Ground-state phase diagram of the hard-core lattice gas on the chain

The infinite chain has a site at every integer x, and R is the distance between two sites. Each site has an occupation n = 0 or 1, and H = Σ V nᵢnⱼ − Σ μ nᵢ, counting each pair once, with couplings labelled by symmetry class. No two particles may form a pair of class 1, 2, 3, 4 or 5.

class | R² | example | pairs per site
1 | 1 | 0 to 1 | 1
2 | 4 | 0 to 2 | 1
3 | 9 | 0 to 3 | 1
4 | 16 | −3 to 1 | 1
5 | 25 | −4 to 1 | 1
6 | 36 | −4 to 2 | 1
8 | 64 | −5 to 3 | 1

Bound the ground-state energy per site, E₀, for all real V₆, V₈ and μ.

With spatial averages θ = ⟨n⟩ and P = ⟨nᵢnⱼ⟩, the energy per site is E = −μθ + V₆P₆ + V₈P₈. An inequality that holds in every state of a small cluster can be averaged over all the cluster's symmetry images. That makes it a linear constraint on these moments in any configuration, periodic or not. Below, a, b, c, … are the values on a cluster's sites, in order, and brackets give the classes of their pairs.

On the straight row a at −6, b at 0, c at 2 [bc excluded; ab in class 6; ac in 8], the integer N = b+c−a has ⟨N⟩ = θ and ⟨N²⟩ = 3θ − 2P₆ − 2P₈, so N(N−1) ≥ 0 gives L₁ = θ − P₆ − P₈ ≥ 0.
On the straight row a at −3, b at −2, c at −1, d at 0, e at 1, f at 2, g at 3, k at 4, l at 5, add these lines, whose means follow the arrows:
  −(b + c + d + e + f + g + k) → −7θ
  bk → P₆
  −al → −P₈
Over 16 allowed states the least sum is −1, so L₂ = 1 − 7θ + P₆ − P₈ ≥ 0.

These, with the obvious P₆ ≥ 0 and P₈ ≥ 0, enclose a polytope with 4 vertices. As E is linear, its least value at a vertex bounds E₀ from below.

vertex | k with Lₖ = 0 | θ | P₆ | P₈ | E
I | 1 | 0 | 0 | 0 | 0
II | 1, 2 | 1/6 | 1/6 | 0 | (V₆ − μ)/6
III | 2 | 1/7 | 0 | 0 | −μ/7
IV | 1, 2 | 1/8 | 0 | 1/8 | (V₈ − μ)/8

Periodic structures realize these:
I: the empty lattice.
II: particles only where x ≡ 0 mod 6 (6-site cell).
III: particles only where x ≡ 0 mod 7 (7-site cell).
IV: particles only where x ≡ 0 mod 8 (8-site cell).

As all 4 are realized, the bound is always exact. A realized vertex is a ground state wherever no adjacent vertex (in brackets) is lower:
I: V₆ ≥ μ (II), μ ≤ 0 (III), V₈ ≥ μ (IV).
II: μ ≥ V₆ (I), μ ≥ 7V₆ (III), 3V₈ + μ ≥ 4V₆ (IV).
III: μ ≥ 0 (I), 7V₆ ≥ μ (II), 7V₈ + μ ≥ 0 (IV).
IV: μ ≥ V₈ (I), 4V₆ ≥ 3V₈ + μ (II), 7V₈ + μ ≤ 0 (III).

The last table starts from the box in which each moment has its own range, and admits the Lₖ by cluster size. It counts the region's vertices and those that a structure realizes. The searches whose results were kept took 0.09 s, with candidate clusters and inequalities already listed.

inequalities | vertices | realized | relative volume
none | 8 | 1 | 2020
up to 3 sites | 4 | 1 | 336
up to 9 sites | 4 | 4 | 1.00